Delsarte–Yudin bounds for 25 particles on the sphere S² with the attractive–repulsive power law r⁶ − 10r²

N = 25 classical particles lie on the unit sphere in ℝ³, and r is the chord between two. The energy E sums r⁶ − 10r² over all 300 pairs, and E₀ is its minimum. Particles may coincide.

Bounds are rounded outwards (lower ones down, upper ones up). Gaps and the slack on the trial come from the printed bounds.

Write r⁶ − 10r² as f(t), with t = x·y = 1 − r²/2. The zonal polynomials of S² are P₁ = t, P₂ = (3t² − 1)/2, P₃ = (5t³ − 3t)/2, P₄ = (35t⁴ − 30t² + 3)/8, P₅ = (63t⁵ − 70t³ + 15t)/8, … By the addition theorem, each structure factor S_k = 1 + (2/25) Σ_pairs P_k(t) is a sum of squares. For h = Σ c_k P_k,
E = 312.5 c₀ − 12.5 h(1) + Σ_pairs (f − h) + 12.5 Σ_(k≥1) c_k S_k,
so E₀ ≥ 312.5 c₀ − 12.5 h(1) if h ≤ f and c₁, c₂, … ≥ 0. Numerically f = −4.00 − 8.80 P₁ + 16.0 P₂ − 3.20 P₃. The negative P₁ term rules out h = f.

Linear programs find h, and interval arithmetic proves h ≤ f. The dual optimum (uncertified) gives a particle w partners at each contact point t, and its first negative S_k shows the least degree worth trying next.
degree | t (w) with w ≥ 0.01 | f(t) | lower bound | next S_k ≤ −0.002 (k ≤ 30) | seconds
1 | 0.087 (24) | −12.172 | −3652 | S₂ = −11 | 0.03
2 | 0.225 (17.6), 1 (6.4) | −11.776, 0 | −2584.2 | – | 0.02

The best of 300 descents puts the particles on 3 sites, to within r = 0.02: 1 site holding 9 and 2 sites holding 8. Pairs of sites lie at t = 0.087 (×3). Its S_k start 9.8, 0.23, 6.2, 14, 11, 4.0. Its verified energy gives −2584.2 ≤ E₀ ≤ −2531.6. Random positions average −1200, so the correlation energy (the amount that the upper bound saves) is 1332. Relative to the correlation energy, the gap is 84% at degree 1 and 3.9% at 2.

A short certificate is exactly
h = −8.271 + 8.27 P₂,
with h ≤ f proved on 10 subintervals. It has h(1) = −0.001 against f(1) = 0, so E₀ ≥ −2584.7. Its slack on the trial is 53.1. From unrounded values, S₂ supplies 44.8% of that. The table shares out the rest, assigning the trial's pairs to the nearest local minimum of f − h.
t | P₂ | f | h | pairs | share of slack
0.225 | −0.424 | −11.776 | −11.778 | 208 | 55.0%
1 | 1 | 0 | −0.001 | 92 | 0.2%

The same h gives E₀ ≥ −4.1355N² + 0.0005N for every N.
N | lower | trial's sites × occupancy | upper
23 | −2187.7 | 2×8 + 1×7 | −2142.2
24 | −2382.1 | 3×8 | −2336.9
25 | −2584.7 | 1×9 + 2×8 | −2531.6
26 | −2795.6 | 2×9 + 1×8 | −2738.6
27 | −3014.8 | 3×9 | −2957.7

Must particles come close? If all pairs have r ≥ r₀, h ≤ f is only needed there, and degree 30 gives E ≥ −2577.7 for r₀ = 0.1, E ≥ −2546.1 for r₀ = 0.2 and E ≥ −2496.1 for r₀ = 0.3. The last exceeds the upper bound, so every ground state has a pair with r < 0.3.